He₂³⁺ at a bond length of 10, lowest πg state: a lower bound from the local energy, built term by term

An electron moves around two fixed nuclei on the z axis: A, of charge 2, at z = −5, and B, of charge 2, at z = 5. Its distances are a from A and b from B. E is the lowest level with angular momentum 1 about the z axis that is odd in z. In atomic units, without the constant Coulomb energy between A and B,
  H = −∇²/2 + V, with V = −2/a − 2/b.
A large variational calculation gives E ≈ −0.697506 (computed), and the continuum for this symmetry starts at 0. The task is to prove a lower bound without a basis set.

The configurations are |a − b| ≤ 10 ≤ a + b. Let c = (a² + b² − 100)/(2ab), the cosine of the angle between the directions to A and B. Also z = (a² − b²)/20. The lowest state is unique and has no nodes beyond those that its symmetry forces, so it is χ times a function of a and b that is symmetric in a and b, where χ = (x + iy)z. As ∇²χ = 0, ∇²(χf) = χΔf, where Δf = ∇²f + 2∇χ·∇f/χ. Then
  |∇a|² = 1, |∇b|² = 1, ∇a·∇b = c, Δa = 10/(az) + 6/a, Δb = 6/b − 10/(bz).

The local energy of φ = χ exp(−S) is
  W = Hφ/φ = V + ΔS/2 − |∇S|²/2.
For any state ψ of this form, integration by parts gives ⟨ψ|H − W|ψ⟩ = ∫|∇ψ − ψ∇φ/φ|²/2 ≥ 0, so E ≥ inf W (Barta's inequality). Here S must be finite inside the region. It may have cusps, but no kink across a surface, which would add a delta function to W. W is concave in the coefficients of S, so optimizing them is a convex problem with one constraint for each configuration, and only a few constraints are active. Adding a multiple of f to S changes W at the rate Δf/2 − ∇S·∇f. It can raise the best bound by at most its coefficient times the sum of these rates, weighted by the active constraints' Lagrange multipliers. Limits are for ε → 0⁺. Where W diverges, the constraint is that its leading coefficient is not negative, and the rates are those of that coefficient. The rates use the printed coefficients. Multipliers and optimized values are only computed. The multipliers add up to 1, apart from those where W diverges, and negligible ones are left out. “Proved” means that W ≥ the bound, with its denominators cleared, was verified rigorously for all configurations by Bernstein subdivision. Proved bounds are rounded down, and the gaps and their percentages come from the bounds and E as printed.

Start with S = α(a + b), for which
  W = 5α/(az) − 5α/(bz) + (3α − 2)/a + (3α − 2)/b − α² − α²c.
With α = 1, E ≥ −2 is proved, which leaves a gap of 1.3 to the computed E.
At the optimum, the active constraints are:
  (1) a = 1/ε + 10, b = 1/ε (far away, on the axis, on the side of B): W → −2α², multiplier 1
  (2) a = 10 + ε, b = ε (at B): εW → 2α − 2, multiplier 2

Each new term comes from a scan of simple ones, with constants sized from the variational wave function. Every candidate in turn is added, with all the coefficients roughly optimized, and one is picked by how much of the gap it closes, with a penalty for a long Δf. The other candidates shown are sampled afterwards, favouring those that gain, but leaving out any that beat it or nearly tie. Pairs of the candidates shown are tried too, though some may be skipped. A pair is kept only if it looks clearly better than those tried that include the term picked and have no tiny coefficient. The search also tries dropping a term that it added earlier, or changing any constant in it. These tries are reported only when they are adopted.

Round 1. About 25 candidates are tried for a term βf, including these:
  f = ab, Δf = −10a/(bz) + 10b/(az) + 6a/b + 6b/a + 2c. It makes ε²W → −2β² at a = 1/ε + 10, b = 1/ε, so β = 0.
  f = ln(20 + (a − b)²), Δf = 10(1200 − 8a² + 16ab − 8b² − a⁴ + 4a³b − 6a²b² + 4ab³ − b⁴)/(ab(20 + a² − 2ab + b²)²).
  f = ab/(5 + a + b).
  f = ln(200 + (a − b)²), Δf = 10(300 + a² − 2ab + b²)(40 − a² + 2ab − b²)/(ab(200 + a² − 2ab + b²)²).
  f = ab/(a + b), Δf = −2(100 − 3a² + 3ab − 3b²)/(ab(a + b)).
  f = a²/(200 + a²) + b²/(200 + b²), Δf = 20/(z(200 + a²)) + 14/(200 + a²) − 20a²/(z(200 + a²)²) − 22a²/(200 + a²)² + 8a⁴/(200 + a²)³ − 20/(z(200 + b²)) + 14/(200 + b²) + 20b²/(z(200 + b²)²) − 22b²/(200 + b²)² + 8b⁴/(200 + b²)³.
  f = ln(5 + a) + ln(5 + b), Δf = 10/(az(5 + a)) + 6/(a(5 + a)) − 1/(5 + a)² − 10/(bz(5 + b)) + 6/(b(5 + b)) − 1/(5 + b)².
With all the coefficients optimized again:
  f | rates at (1), (2) | weighted sum | best β | bound
  ln(20 + (a − b)²) | 0, −0.33 | −0.66 | −1.5 | −1.11
  ab/(5 + a + b) | −1, 1.3 | 1.6 | 1.3 | −0.76
  ln(200 + (a − b)²) | 0, −0.13 | −0.26 | −6.0 | −0.73
  ab/(a + b) | −1, 2 | 3 | 0.98 | −0.77
  a²/(200 + a²) + b²/(200 + b²) | 0, 0 | 0 | no gain (meaning under about 1% of what is left to gain)
  ln(5 + a) + ln(5 + b) | 0, 0.4 | 0.8 | 9.1 | −0.79
Keep ln(200 + (a − b)²), so that S = α(a + b) + β ln(200 + (a − b)²).
With β = −5.97 and α = 0.602, E ≥ −0.732 is proved, which leaves a gap of 0.034.
At the optimum, the active constraints are:
  (1) a = 37, b = 30 (on the side of B): multiplier 0.53
  (2) a = 8.7, b = 1.3 (between A and B, on the side of B): multiplier 0.47
  (3) a = 10 + ε, b = ε (at B): εW → 2α − 2β/15 − 2, multiplier 0.16
Constraint (2) lies on a = 5 + 0.5ℓ, b = 5 − 0.5ℓ for some ℓ, where
  W = 20α/(ℓ(10 + ℓ)) + 2(3α − 2)/(10 + ℓ) + 40β/((10 + ℓ)(200 + ℓ²)) + 12βℓ/((10 + ℓ)(200 + ℓ²)) − 20α/(ℓ(10 − ℓ)) + 2(3α − 2)/(10 − ℓ) + 40β/((10 − ℓ)(200 + ℓ²)) − 12βℓ/((10 − ℓ)(200 + ℓ²)) + 4β/(200 + ℓ²) − 8(β² + β)ℓ²/(200 + ℓ²)².

Round 2. About 20 candidates are tried for a term γf, including these:
  f = a²/(20 + a) + b²/(20 + b), Δf = 20/(z(20 + a)) + 14/(20 + a) − 10a/(z(20 + a)²) − 10a/(20 + a)² + 2a²/(20 + a)³ − 20/(z(20 + b)) + 14/(20 + b) + 10b/(z(20 + b)²) − 10b/(20 + b)² + 2b²/(20 + b)³.
  f = ab/(30 + a + b).
  f = ab/(5 + a + b).
  f = (a − b)⁶, Δf = 6(700 − 11a² + 22ab − 11b²)(a − b)⁴/(ab).
With all the coefficients optimized again:
  f | rates at (1), (2), (3) | weighted sum | best γ | bound
  a²/(20 + a) + b²/(20 + b) | −1.9, 0.74, 0 | −0.66 | −0.22 | −0.705
  ab/(30 + a + b) | −0.50, 0.13, 0.5 | −0.12 | −0.46 | −0.709
  ab/(5 + a + b) | −0.55, 0.28, 1.3 | 0.048 | 0.24 | −0.725
  (a − b)⁶ | 2600, 260000, −1200000 | −68000 | no gain
Keep a²/(20 + a) + b²/(20 + b), so that S = α(a + b) + β ln(200 + (a − b)²) + γ(a²/(20 + a) + b²/(20 + b)).
With γ = −0.22, β = −5.1 and α = 0.688, E ≥ −0.705 is proved, which leaves a gap of 0.0075.
At the optimum, the active constraints are:
  (1) a = 12.2, b = 2.2 (on the axis, on the side of B): multiplier 0.46
  (2) a = 8.4, b = 1.6 (between A and B, on the side of B): multiplier 0.35
  (3) a = 10.12, b = 2.34 (on the side of B): multiplier 0.19

Round 3. About 20 candidates are tried for a term δf, including these:
  f = a²/(50 + a²) + b²/(50 + b²), Δf = 20/(z(50 + a²)) + 14/(50 + a²) − 20a²/(z(50 + a²)²) − 22a²/(50 + a²)² + 8a⁴/(50 + a²)³ − 20/(z(50 + b²)) + 14/(50 + b²) + 20b²/(z(50 + b²)²) − 22b²/(50 + b²)² + 8b⁴/(50 + b²)³.
  f = ln(2 + a) + ln(2 + b), Δf = 10/(az(2 + a)) + 6/(a(2 + a)) − 1/(2 + a)² − 10/(bz(2 + b)) + 6/(b(2 + b)) − 1/(2 + b)².
  f = ab/(5 + a + b).
  f = (a − b)⁶.
With all the coefficients optimized again:
  f | rates at (1), (2), (3) | weighted sum | best δ | bound
  a²/(50 + a²) + b²/(50 + b²) | −0.031, 0.096, −0.0062 | 0.018 | 0.26 | −0.7014
  ln(2 + a) + ln(2 + b) | −0.13, 0.16, −0.066 | −0.016 | −0.13 | −0.7024
  ab/(5 + a + b) | −0.132, 0.145, −0.105 | −0.030 | −0.15 | −0.7006
  (a − b)⁶ | −450000, 200000, 110000 | −120000 | −0.0000000075 | −0.7041
Keep ab/(5 + a + b), so that S = α(a + b) + β ln(200 + (a − b)²) + γ(a²/(20 + a) + b²/(20 + b)) + δab/(5 + a + b).
With δ = −0.15, γ = −0.186, β = −5.76 and α = 0.716, E ≥ −0.7007 is proved, which leaves a gap of 0.0032.
At the optimum, the active constraints are:
  (1) a = 10.13, b = 2.77 (on the side of B): multiplier 0.69
  (2) a = 11.67, b = 1.67 (on the axis, on the side of B): multiplier 0.17
  (3) a = 8.75, b = 1.25 (between A and B, on the side of B): multiplier 0.14
  (4) a = 10 + ε, b = ε (at B): εW → 2α − 2β/15 + 4δ/3 − 2, multiplier 0.043

Round 4. About 9 candidates are tried for a term ηf, including these:
  f = b/(2 + a) + a/(2 + b), Δf = −10/(bz(2 + a)) + 6/(b(2 + a)) − 10b/(az(2 + a)²) − 6b/(a(2 + a)²) − 2c/(2 + a)² + 2b/(2 + a)³ + 10/(az(2 + b)) + 6/(a(2 + b)) + 10a/(bz(2 + b)²) − 6a/(b(2 + b)²) − 2c/(2 + b)² + 2a/(2 + b)³.
  f = ln(10 + ab), Δf = −5(600 − 14a² + 40ab − 14b² − a³b − ab³)/(ab(10 + ab)²).
  f = ln(20 + (a − b)²).
  f = a²/(20 + a²) + b²/(20 + b²), Δf = 20/(z(20 + a²)) + 14/(20 + a²) − 20a²/(z(20 + a²)²) − 22a²/(20 + a²)² + 8a⁴/(20 + a²)³ − 20/(z(20 + b²)) + 14/(20 + b²) + 20b²/(z(20 + b²)²) − 22b²/(20 + b²)² + 8b⁴/(20 + b²)³.
  f = (a − b)⁶.
With all the coefficients optimized again:
  f | rates at (1), (2), (3), (4) | weighted sum | best η | bound
  b/(2 + a) + a/(2 + b) | 0.18, −0.19, 0.22, −4.8 | −0.084 | −0.0028 | −0.7004
  ln(10 + ab) | −0.11, −0.060, 0.23, 2 | 0.032 | 0.0078 | −0.7004
  ln(20 + (a − b)²) | 0.038, −0.17, 0.075, −0.33 | −0.0064 | −0.041 | −0.7004
  a²/(20 + a²) + b²/(20 + b²) | −0.048, 0.020, 0.14, 0 | −0.010 | −0.040 | −0.7003
  (a − b)⁶ | 100000, −620000, 260000, −1200000 | −52000 | −0.0000000031 | −0.7005
Some of their pairs, including the one that looked best, as ηf + ζg:
  f | g | best η, ζ | bound
  ln(10 + ab) | a²/(20 + a²) + b²/(20 + b²) | −0.016, −0.10 | −0.7003
  ln(20 + (a − b)²) | (a − b)⁶ | −0.11, −0.000000013 | −0.6991
  b/(2 + a) + a/(2 + b) | a²/(20 + a²) + b²/(20 + b²) | 0.0027, −0.072 | −0.7003
  a²/(20 + a²) + b²/(20 + b²) | (a − b)⁶ | −0.076, −0.0000000073 | −0.6999
Keep ln(20 + (a − b)²) and (a − b)⁶, so that S = α(a + b) + β ln(200 + (a − b)²) + γ(a²/(20 + a) + b²/(20 + b)) + δab/(5 + a + b) + η ln(20 + (a − b)²) + ζ(a − b)⁶.
With ζ = −0.000000013, η = −0.114, δ = −0.14, γ = −0.174, β = −5.373 and α = 0.7087, E ≥ −0.69919 is proved, which leaves a gap of 0.0017.

In all, S = 0.7087(a + b) − 5.373 ln(200 + (a − b)²) − 0.174(a²/(20 + a) + b²/(20 + b)) − 0.14ab/(5 + a + b) − 0.114 ln(20 + (a − b)²) − 0.000000013(a − b)⁶
gives E ≥ −0.69919. The gap is 0.13% of the first one, and 0.24% of the binding energy. Optimized, all the terms give −0.69912, and leaving out one that was added earlier would give:
  without ln(200 + (a − b)²): −0.732
  without a²/(20 + a) + b²/(20 + b): −0.722
  without ab/(5 + a + b): −0.7031
  without ln(20 + (a − b)²): −0.7005